Spectral gap of a quantum graph with 14 vertices and 21 wires

The wires are AB, AD, AK, BC, BE, BF, CD, CF, EH, EK, EL, FG, GH, GI, GJ, HN, IK of length 1; AJ, DM, IL, JL of length 3. The Hamiltonian is −d²/dx², with ψ continuous and outgoing slopes that add up to zero at each vertex, so λ₁ = 0. Bound the gap λ₂. Which wire's length matters most?

Bounds are rounded outwards (lower ones down, upper ones up). Percentages and ratios come from the printed bounds.

Cutting DM or HN disconnects the graph, so rearrangement compares it only with an interval of the same length 29 (Nicaise): λ₂ ≥ π²/841 ≥ 0.0117.

From above, take ψ linear on each wire, with A = 1, B = 0, C = 1, D = 4, E = −1, F = 0, G = −2, H = −2, I = −2, J = −2, K = −1, L = −3, M = 12, N = −2.

wire | ℓ | ∫ψ′² | ∫ψ | ∫ψ²
AB | 1 | 1 | 1/2 | 1/3
AD | 1 | 9 | 5/2 | 7
AJ | 3 | 3 | −3/2 | 3
AK | 1 | 4 | 0 | 1/3
BC | 1 | 1 | 1/2 | 1/3
BE | 1 | 1 | −1/2 | 1/3
BF | 1 | 0 | 0 | 0
CD | 1 | 9 | 5/2 | 7
CF | 1 | 1 | 1/2 | 1/3
DM | 3 | 64/3 | 24 | 208
EH | 1 | 1 | −3/2 | 7/3
EK | 1 | 0 | −1 | 1
EL | 1 | 4 | −2 | 13/3
FG | 1 | 4 | −1 | 4/3
GH | 1 | 0 | −2 | 4
GI | 1 | 0 | −2 | 4
GJ | 1 | 0 | −2 | 4
HN | 1 | 0 | −2 | 4
IK | 1 | 1 | −3/2 | 7/3
IL | 3 | 1/3 | −15/2 | 19
JL | 3 | 1/3 | −15/2 | 19
all | 29 | 61 | −3/2 | 292

With its mean removed, λ₂ ≤ 61/(292 − (−3/2)²/29) = 7076/33863 ≤ 0.2090.

On all such functions, ∫ψ′² − 0.18∫ψ² has the diagonal (2.973, 3.76, 2.82, 2.033, 3.76, 2.82, 3.76, 2.82, 2.033, 1.247, 2.82, 1.247, 0.1533, 0.94) and the off-diagonals −1.03 for ℓ = 1 and −0.4233 for ℓ = 3. Of its pivots 2.97, 3.40, 2.51, 1.12, 3.35, 1.21, 2.88, 1.98, 1.57, 0.263, −6.89, 2.21, 0.052, 0.405, one is negative, so these functions' gap exceeds 0.18. The rest of a general ψ vanishes at the vertices, adds its energy without a cross term, and costs at least π²/9. By Cauchy–Schwarz, 1/λ₂ ≤ 1/0.18 + 9/π², so λ₂ ≥ 0.1546. Dividing the wires into equal elements, the same two arguments give:

length | nodes | lower | upper | width/upper | time
1 | 22 | 0.1750 | 0.1783 | 1.9% | 2 ms
1/2 | 51 | 0.17550 | 0.17630 | 0.45% | 3 ms
1/4 | 109 | 0.17561 | 0.17581 | 0.11% | 10 ms
1/8 | 225 | 0.175638 | 0.175688 | 0.028% | 40 ms

On a wire of length ℓ, a solution of energy k² is fixed by its end values, which allows an exact count. The number of levels below k² is Σ⌊kℓ/π⌋ plus the number of negative Gaussian pivots of the vertex matrix with diagonal Σ cot kℓ and off-diagonals −1/sin kℓ.

Here every kℓ is below π, so only the pivots count.

k | pivots, A to N | count
0.4191 | 7.06, 8.12, 5.99, 2.64, 8.01, 2.88, 6.88, 4.72, 3.72, 0.469, −23.4, 5.10, 0.042, 0.00053 | 1
0.41911 | 7.06, 8.12, 5.99, 2.64, 8.01, 2.88, 6.88, 4.72, 3.72, 0.469, −23.4, 5.10, 0.042, −0.0012 | 2

The count alone gives 0.1756448 ≤ λ₂ ≤ 0.1756532, and its lower bound is 15 times the first one.

Shortening a wire cannot lower λ₂. Here each in turn loses a length of 1/2.

wire | trial ψ at its vertices | new λ₂ ≥ | new λ₂ ≤ | change of midpoint
DM | 4, 12 | 0.21496 | 0.21497 | +22%
AD | 1, 4 | 0.19283 | 0.19284 | +9.8%
AJ | 1, −2 | 0.17729 | 0.17730 | +0.94%
CD | 1, 4 | 0.18637 | 0.18638 | +6.1%
AK | 1, −1 | 0.18040 | 0.18041 | +2.7%
EL | −1, −3 | 0.17893 | 0.17894 | +1.9%
FG | 0, −2 | 0.18008 | 0.18009 | +2.5%
AB | 1, 0 | 0.17618 | 0.17619 | +0.31%
BC | 0, 1 | 0.17859 | 0.17860 | +1.7%
BE | 0, −1 | 0.18040 | 0.18041 | +2.7%
CF | 1, 0 | 0.17936 | 0.17937 | +2.1%
EH | −1, −2 | 0.17656 | 0.17657 | +0.52%
IK | −2, −1 | 0.17758 | 0.17759 | +1.1%
IL | −2, −3 | 0.17762 | 0.17763 | +1.1%
JL | −2, −3 | 0.17773 | 0.17774 | +1.2%
BF | 0, 0 | 0.17570 | 0.17571 | +0.03%
EK | −1, −1 | 0.17645 | 0.17646 | +0.46%
GH | −2, −2 | 0.17648 | 0.17649 | +0.48%
GI | −2, −2 | 0.17655 | 0.17656 | +0.52%
GJ | −2, −2 | 0.17681 | 0.17682 | +0.66%
HN | −2, −2 | 0.17655 | 0.17656 | +0.52%

Among these, the largest rise is 22%, for DM.